Slowest relaxation of a stirred mixture of 3 species

N particles react by
A + B ⇌ B + C, k = 6 forward, 4 back
A + C ⇌ 2B, k = 9 forward, 6 back
A + C ⇌ B + C, k = 3 forward, 2 back
A + C ⇌ 2C, k = 9 forward, 6 back
at rates k·nn′/N, or k·n(n − 1)/N for like reactants. Bound the master equation's least nonzero decay rate Δ, over all compositions, as N → ∞.

All bounds are rounded outwards (lower ones down, upper ones up). The percentage width comes from the printed bounds.

Write dp/dt = −Hp/N. Detailed balance holds at A:B:C = 2:3:3, so H is similar to a sum of positive terms hᵢⱼ, one for each pair of particles. Two particles: H = [[6,0,0,−4,0], [0,21,−12,−2,−12], [0,−9,12,0,0], [−6,−3,0,6,0], [0,−9,0,0,12]] on AB,AC,BB,BC,CC; and H = 0 on any other pair. So a pair term has norm at most 32.026.

Upper bounds. The fractions obey a′ = −6ab − 21ac + 6b² + 6bc + 6c², b′ = 21ac − 12b² − 2bc, c′ = 6ab + 6b² − 4bc − 6c². Near an equilibrium, linear observables are eigenfunctions up to an error of order 1/√N, so each nonzero eigenvalue x of the linearized dynamics is at least Δ. Among the species present, its matrix is minus the Jacobian. For absent species it is instead minus the rate matrix of one such particle in that background, which counts as lost when a reaction leaves two of them. For example, by composition A:B:C,
1:0:0 has [[0,0,0], [0,6,0], [0,0,21]], x(x − 6)(x − 21) = 0, so Δ ≤ 6.
2:3:3 has [[81,−42,−12], [−63,78,−36], [−18,−36,48]]/8, x(8x² − 207x + 1224) = 0, so Δ ≤ 9.146.

Lower bounds. H² sums products of pair terms that coincide (≥ 0), share one particle (T) or are disjoint (R ≥ 0). If T + tR ≥ κH for n particles and some fixed t, averaging over the n-subsets of N particles gives T + tR(n − 3)/(N − 3) ≥ κH(N − 2)/(n − 2). For large N the left side is at most H², so Δ ≥ κ/(n − 2). For n = 3, κ is the least generalized eigenvalue away from the zero mode. On the class of connected states on which H acts:
AAB,AAC,ABB,ABC,ACC,BBB,BBC,BCC,CCC: H = [[12,0,0,−4,0,0,0,0,0], [0,42,−12,−2,−12,0,0,0,0], [0,−18,24,0,0,0,−8,0,0], [−12,−6,0,33,0,−36,−4,−20,0], [0,−18,0,0,54,0,−12,−4,−36], [0,0,0,−9,0,36,0,0,0], [0,0,−12,−3,−18,0,24,0,0], [0,0,0,−15,−6,0,0,24,0], [0,0,0,0,−18,0,0,0,36]], T = [[72,0,0,−132,0,144,16,80,0], [0,882,−396,−96,−756,72,248,88,432], [0,−594,516,30,252,0,−288,0,0], [−396,−288,60,996,204,−1296,−120,−648,0], [0,−1134,252,102,2442,0,−540,−204,−2052], [108,54,0,−324,0,864,0,72,0], [36,558,−432,−90,−810,0,516,60,324], [180,198,0,−486,−306,216,60,516,108], [0,324,0,0,−1026,0,108,36,1188]], κ = 1.030
So Δ ≥ 1.03.

Lower bounds on Δ as n grows. Knabe's version uses only the n-particle gap ε and the pair term's norm, and the other columns are κ/(n − 2):
n | largest matrix | gap ε of H ≥ | Knabe (ε − 32.026)/(n − 2) | t = 0 | t = 1 | t = 100 | seconds
3 | 9 | 6.031 | none | 1.03 | 1.03 | 1.03 | 0.01
4 | 14 | 11.93 | none | 1.93 | 2.42 | 4.67 | 0.02
5 | 20 | 19.56 | none | 2.45 | 3.33 | 5.56 | 0.02
7 | 35 | 33.78 | 0.3508 | 2.94 | 4.45 | 5.942 | 0.02
10 | 65 | 52.3 | 2.53 | 3.13 | 5.20 | 5.982 | 0.04
15 | 135 | 82.58 | 3.88 | 3.21 | 5.55 | 5.9902 | 0.09
25 | 350 | 142.7 | 4.81 | 3.25 | 5.76 | 5.9946 | 0.7

So 5.9946 ≤ Δ ≤ 6, a width of 0.090% of the upper bound. A worst state (uncertified) at n = 25, t = 100 has mean composition 96:4:≈0%, against 100:0:0% for the best equilibrium above.